Densest packings on the ABC-stacked triangular lattice that avoid given separations

The infinite ABC-stacked triangular lattice consists of the integer points (x, y, z) with x − y ≡ z mod 3, with metric R² = x² + xy + y² + 4z². Each site has an occupation n = 0 or 1. Pairs fall into symmetry classes, and no two particles may form a pair of an excluded class.

class | R² | example | pairs per site
1 | 3 | (0,0,0) to (1,1,0) | 3
5 | 11 | (0,0,0) to (2,1,1) | 6
7 | 17 | (0,0,0) to (1,3,1), Δz = ±1 | 6
7′ | 17 | (0,0,0) to (0,1,2), Δz = ±2 | 3
8 | 20 | (0,0,0) to (2,0,2), Δz = ±2 | 3

Bound the greatest density θ of this hard-core gas, over all configurations, when the excluded classes are {1, 5}, {1, 5, 7}, {1, 5, 7, 7′} or {1, 5, 7, 7′, 8}.

An inequality that holds in every state of a small cluster can be averaged over all the cluster's symmetry images. That makes it a linear constraint on θ = ⟨n⟩ in any configuration, periodic or not. Below, a, b, c, … are the values on a cluster's sites, in order, and brackets give the classes of their pairs.

Excluding {1, 5}.
On the pair a (0,0,0), b (1,1,0) [excluded], ⟨(1−a)(1−b)⟩ = 1 − 2θ ≥ 0. Hence θ ≤ 1/2.
On the equilateral triangle a (2,−1,0), b (0,0,0), c (1,1,0) [all pairs excluded], only one particle fits, so 1 − 3θ ≥ 0. Hence θ ≤ 1/3.
On a (2,−1,0), b (3,0,0), c (1,1,0), d (2,2,0), e (0,3,0), f (1,0,1), g (−1,1,1), k (0,2,1), add these lines, whose means follow the arrows:
  −(a + b + c + d + e + f + g + k) → −8θ
Over 21 allowed states the least sum is −2, so 1 − 4θ ≥ 0. Hence θ ≤ 1/4.
With particles only at (0,0,0), with periods (2,0,−1), (2,−2,1), (0,2,1) (4-site cell, space group R-3m), θ = 1/4 is attained.

Excluding {1, 5, 7}. The bound θ ≤ 1/4 still holds.
With the same packing, θ = 1/4 is attained.

Excluding {1, 5, 7, 7′}. The bound θ ≤ 1/4 still holds.
With the same packing, θ = 1/4 is attained.

Excluding {1, 5, 7, 7′, 8}.
On a (1,−1,−1), b (3,0,0), c (1,1,0), d (−1,2,0), e (2,2,0), f (0,3,0), g (2,−2,1), k (0,−1,1), l (3,−1,1), m (1,0,1), o (−1,1,1), p (2,0,2), r (0,1,2), s (3,1,2), t (1,2,2), add:
  −l − 2(g + k + o + p + r + t) → −13θ
  2or + lp − bl − 2cm → 0, in a further class 2, with R² = 5
  2(gp + kr) − (cl + ls) − 2ac → 0, in a further class 3, with R² = 8
  2(go + kl) − 2(bf + de) → 0, in a further class 4, with R² = 9
  2lo − 2bd → 0, in a further class 6, with R² = 12
Over 68 allowed states the least sum is −2, so 2 − 13θ ≥ 0. Hence θ ≤ 2/13.
With particles only where 3x + y + 4z ≡ 0 mod 8 (8-site cell, space group C2/m), θ = 1/8, which is 3/104 short.

excluded classes | sites in the largest cluster that the bound uses | upper bound | packing's density | gap relative to that density
{1, 5} | 8 | 1/4 | 1/4 | 0
{1, 5, 7} | 8 | 1/4 | 1/4 | 0
{1, 5, 7, 7′} | 8 | 1/4 | 1/4 | 0
{1, 5, 7, 7′, 8} | 15 | 2/13 | 1/8 | 23%